Bounding an observable with 2-RDM conditions: one C–N σ and one π bond of the molecule N#[C][K] with its N–C bond stretched to 1.35 Å

The molecule CKN (SMILES N#[C][K]), with its N–C bond stretched from 1.15 to 1.35 Å. We keep 4 electrons in 4 atom-centred combinations of RHF/def2-SVP orbitals, and freeze the other 28. They are 1 = sp(N→C), 2 = sp(C→N), 3 = p(N), 4 = p(C).

H = Σ h_pq E_pq + ½ Σ (pq|rs)(E_pq E_rs − δ_qr E_ps), where E_pq = a_p†a_q + b_p†b_q, and a and b annihilate up and down electrons. Our bounds are for this finite model, defined by these rounded integrals, with h_pq = h_qp, (pq|rs) = (qp|rs) = (rs|pq) and all others zero. All energies are in millihartree.
h11 = −2255, h22 = −1850, h33 = −1835, h44 = −1544, h12 = −636, h34 = −108
(11|11) = 986, (11|22) = 568, (11|33) = 715, (11|44) = 410, (22|22) = 807, (22|33) = 426, (22|44) = 603, (33|33) = 701, (33|44) = 341, (44|44) = 595
(12|12) = 18, (13|13) = 82, (14|14) = 2, (23|23) = 5, (24|24) = 70, (34|34) = 7
(11|12) = 20, (11|34) = −13, (22|12) = 30, (22|34) = −10, (33|12) = −1, (33|34) = −18, (44|12) = 6, (44|34) = −16
(12|34) = 7, (13|14) = 5, (13|23) = 6, (13|24) = 22, (14|23) = 3, (14|24) = 3, (23|24) = 8

We want two-sided bounds on A = E21, the bond order between sp(N→C) and sp(C→N), in the lowest singlet. Which conditions matter for it? The variational 2-RDM (two-electron reduced density matrix) lower bound, or bootstrap, is a semidefinite program. Its unknowns are the one- and two-body moments (expectation values), and it minimizes ⟨H⟩ under conditions that the true state meets. The moments that it finds, the minimizer, need not be those of any state. They can be taken real, and averaged over spin rotations and the changes of orbitals' signs that leave H unchanged. We start with the sum rules ⟨N⟩ = 4, ⟨E_pq N⟩ = 4⟨E_pq⟩ and ⟨S²⟩ = 0, and with ⟨O†O⟩ ≥ 0 for every O that removes two electrons (the P condition), adds two (Q) or moves one (G). To bound A, we minimize ⟨A⟩ or ⟨−A⟩ instead, with the ceiling ⟨H⟩ ≤ −5770.72, which is just above the energy of the trial state. At each step we try further conditions, going on to larger ones, up to a limit, if none gains much. We shortlist them by their results, and from that list keep the cheapest that narrows the range at least two thirds as much as the best. Tables also give the gain in the energy bound.

For orbital 1, say, α1 = a1†a1, β1 = b1†b1, α1′ = 1 − α1, n1 = E11, m1 = 2 − n1, q1 = n1 − 1, S1 is its spin, and s1 projects on single occupation. A configuration lists the number of electrons in each orbital. We compare with a trial state, here the lowest singlet eigenvector, at −5770.727. Its main configurations, with their weights rounded down, are 1111 37.8%, 2011 20.0%, 1120 11.8%, 0211 10.2%, 0220 5.3%, 1102 5.1%. Numbers are computed in floating point unless they are called proved. Proved bounds are rounded outwards. Unproved energies and gains can be off by 1 in their last digit, as we round them so that they add up. Working uses the printed numbers, an expectation value given without working uses the unrounded moments, and a 0 may be a small number rounded.

The trial state has ⟨A⟩ = 0.97512. Adding λA to H, made Hermitian, would change its energy by λ⟨A⟩ − ½χλ² to second order, with χ = 0.0321 per hartree. So actual states with a small extra energy g can shift ⟨A⟩ by about √(2χg). P, Q and G bound the energy by −5772.243, which is g = 1.523 below the ceiling, and that suggests a range of ±0.00989. Diagonalizing H + λA for all λ shows that actual singlet states within that g shift it by −0.01087 and +0.00890 at most.

Step 1. The range is 0.96300 to 0.98333, a width of 0.02033. We always look at the end that is further from the trial state's value. Here that is the lower end, the minimizer of ⟨A⟩. We show a few of the moments, rounded, in units of 10⁻⁵. We mostly pick ones that differ a lot from the trial state's, or that A or a test below depends on.
moment | meaning | trial state | minimizer
q1 | excess electrons in sp(N→C) | 12114 | 14487
q2 | excess electrons in sp(C→N) | −12088 | −14455
q3 | excess electrons in p(N) | 10478 | 9173
s1 | sp(N→C) singly occupied | 54931 | 56439
S1·S3 | spin correlation of sp(N→C) and p(N) | 2267 | 2934
E21 | an electron from sp(N→C) to sp(C→N) | 97512 | 96300
E21² | a pair from sp(N→C) to sp(C→N) | 41873 | 39110
Against the trial state, the minimizer changes the terms of H that move no electrons by −16.12. Among the others, it saves most on moving a pair from sp(N→C) to sp(C→N) (−0.50), then two electrons from sp(N→C) and p(N) to sp(C→N) and p(C) (−0.40).

In the first two steps we search separately for broken equations ⟨[H, E_pq]⟩ = 0, and may reserve a numbered test for one of them, even if other kinds of test promise more. To find the other numbered tests, we scan thousands of simple inequalities at the minimizer, and pick a few that it breaks, favouring short ones with a large estimated gain.

(1) An eigenstate's energy doesn't change to first order when sp(N→C) is rotated into sp(C→N), so ⟨[H, E21]⟩ = 0. We write out the commutator's largest terms, with the moments as plain numbers, and add the others last.
⟨[H, E21]⟩ = ⟨382 E21m1 − 610.5 q1 + 610.5 q2 + 203 E21n2 − 73 E21 − 77 E31E23 + 68 E41E24 + …⟩ = 382(0.39888) − 610.5(0.14487) + 610.5(−0.14455) + 203(0.39875) − 73(0.963) − 77(−0.51985) + 68(−0.44302) + (−32.385) ≈ −36.153, which is impossible.

Erdahl's T1 condition is ⟨O†O + OO†⟩ ≥ 0 for any sum O of products of three annihilators. The three-body terms cancel.
(2) This tests the amplitude for moving two electrons from sp(N→C) and sp(C→N) to p(N) and p(C) with the T1 operators u = a1b1a2 and v = b1a3a4, writing (u,v) for ⟨u†v + vu†⟩.
(u,u) = ⟨α1β1α2 + α1′β1′α2′⟩ = ⟨1 − α1 − β1 − α2 + α1β1 + α1α2 + β1α2⟩ = 100000 − 57244 − 57244 − 42772 + 29024 + 99 + 28136 = −1, which is already impossible
(v,v) = ⟨β1α3α4 + β1′α3′α4′⟩ = ⟨1 − β1 − α3 − α4 + β1α3 + β1α4 + α3α4⟩ = 100000 − 57244 − 54586 − 45398 + 28489 + 28838 + 83 = 182
(u,v) = ⟨−a3†a4†a2a1⟩ = 91
For O = 2u − v, (O,O) = 4(−1) + 182 − 4(91) = −186, which is impossible. The trial state gives 5.2.

(3) X = −q3 − q4, or 2 less the electrons in p(N) and p(C), takes integer values, so X² ≥ X.
⟨X⟩ = ⟨−q3 − q4⟩ = −9173 − (−9205) = 32
⟨X²⟩ = ⟨2 − s3 − s4 + 2 q3q4⟩ = 200000 − 69155 − 69145 + 2(−30850) = 0
⟨½X(X − 1)⟩ = ½(0) − ½(32) = −16, which is impossible. The trial state gives 56.

Braces limit O to some orbitals. We can ask that a few orbitals have a positive reduced density matrix, with only the electron numbers and spins that the other orbitals can complete. Its higher moments are new unknowns, shared with any other condition on those orbitals. The Brillouin conditions are ⟨[H, E_pq]⟩ = 0, which holds in any eigenstate.
A condition's cost is its number of Lagrange multipliers: one for an equation or inequality, and r(r + 1)/2 for each spin block with r rows, which makes 424 for P, Q and G.
To search for good orbitals for a type of condition, we estimate the gains of many choices for the end that we look at, solve with up to three of the most promising, and list the best for that end. Other candidates may just take the orbitals of a numbered test. In all we solve with 9 conditions, and list 8.
condition | cost | energy gain | least ⟨A⟩ | greatest ⟨A⟩ | width
(1) alone | 1 | 0.000 | 0.96453 | 0.98186 | 0.01733
(3) alone | 1 | 0.013 | 0.96306 | 0.98330 | 0.02024
T1 on {1,2} | 3 | 0.000 | 0.96302 | 0.98333 | 0.02031
T1 on {3,4} | 3 | 0.004 | 0.96302 | 0.98332 | 0.02030
(2) with any coefficients | 3 | 0.108 | 0.96376 | 0.98318 | 0.01942
Brillouin conditions | 6 | 0.000 | 0.96470 | 0.98156 | 0.01686
density matrix of {3,4} | 15 | 0.014 | 0.96306 | 0.98330 | 0.02024
(2) for every choice of orbitals | 24 | 0.103 | 0.96373 | 0.98318 | 0.01945
The Brillouin conditions close 0% of the energy gap, but 17% of the range. We keep (1) alone.

Step 2. We look at the lower end, the minimizer of ⟨A⟩.
moment | meaning | trial state | minimizer
S1·S2 | spin correlation of sp(N→C) and sp(C→N) | −41000 | −42490
S1·S4 | spin correlation of sp(N→C) and p(C) | −2465 | −3344
S2·S3 | spin correlation of sp(C→N) and p(N) | −2465 | −3347
E21 | an electron from sp(N→C) to sp(C→N) | 97512 | 96453
E21² | a pair from sp(N→C) to sp(C→N) | 41873 | 39118

T2 is like T1, but for products of a creator followed by two annihilators.
(4) This tests the amplitude for moving two electrons from sp(N→C) and sp(C→N) to p(N) and p(C) with the T2 operators u = b3†a1a2 and v = b3†a3a4.
(u,u) = ⟨α1α2β3′ + α1′α2′β3⟩ = ⟨β3 + α1α2 − α1β3 − α2β3⟩ = 54616 + 106 − 27803 − 26922 = −3, which is already impossible
(v,v) = ⟨α3β3′α4 + α3′β3α4′⟩ = ⟨β3 − α3β3 + α3α4 − β3α4⟩ = 54616 − 20066 + 91 − 34441 = 200
(u,v) = ⟨a3†a4†a2a1⟩ = −98
For O = 2u + v, (O,O) = 4(−3) + 200 + 4(−98) = −204, which is impossible. The trial state gives 5.2.

T2′ extends T2 by letting each of its two squares add its own single annihilators, on any of the same orbitals, to O. Three sets in braces give the orbitals for each of O's three factors. Doublet or quartet limits O to that spin.
We solve with 10 conditions, and list 7.
condition | cost | energy gain | least ⟨A⟩ | greatest ⟨A⟩ | width
(4) with any coefficients | 3 | 0.108 | 0.96524 | 0.98174 | 0.01650
Brillouin conditions | 6 | 0.000 | 0.96470 | 0.98156 | 0.01686
quartet T1 | 10 | 0.000 | 0.96453 | 0.98186 | 0.01733
density matrix of {1,2} | 15 | 0.014 | 0.96458 | 0.98184 | 0.01726
(4) for every choice of orbitals | 24 | 0.103 | 0.96522 | 0.98175 | 0.01653
T1 on {4}{2,4}{1,2,3} | 39 | 0.576 | 0.96688 | 0.98053 | 0.01365
all of T2′ | 2928 | 1.509 | 0.97424 | 0.97587 | 0.00163
The Brillouin conditions close 0% of the energy gap, and 3% of the range. We keep all of T2′.

For comparison, we add whole conditions to P, Q and G in place of ours.
condition | cost | energy gap | width | width with the Brillouin conditions too
all of T1 | 220 | 0.385 | 0.01023 | 0.00843
all of T2′ | 2928 | 0.007 | 0.00193 | 0.00159

For the conditions that we kept, the Lagrange multipliers write A and −A as constants plus terms with nonnegative expectation values (sum-of-squares certificates, too long to print). Rounding them and the trial state, checking in exact arithmetic and rounding the result outwards proves 0.97424 ≤ ⟨A⟩ ≤ 0.97588.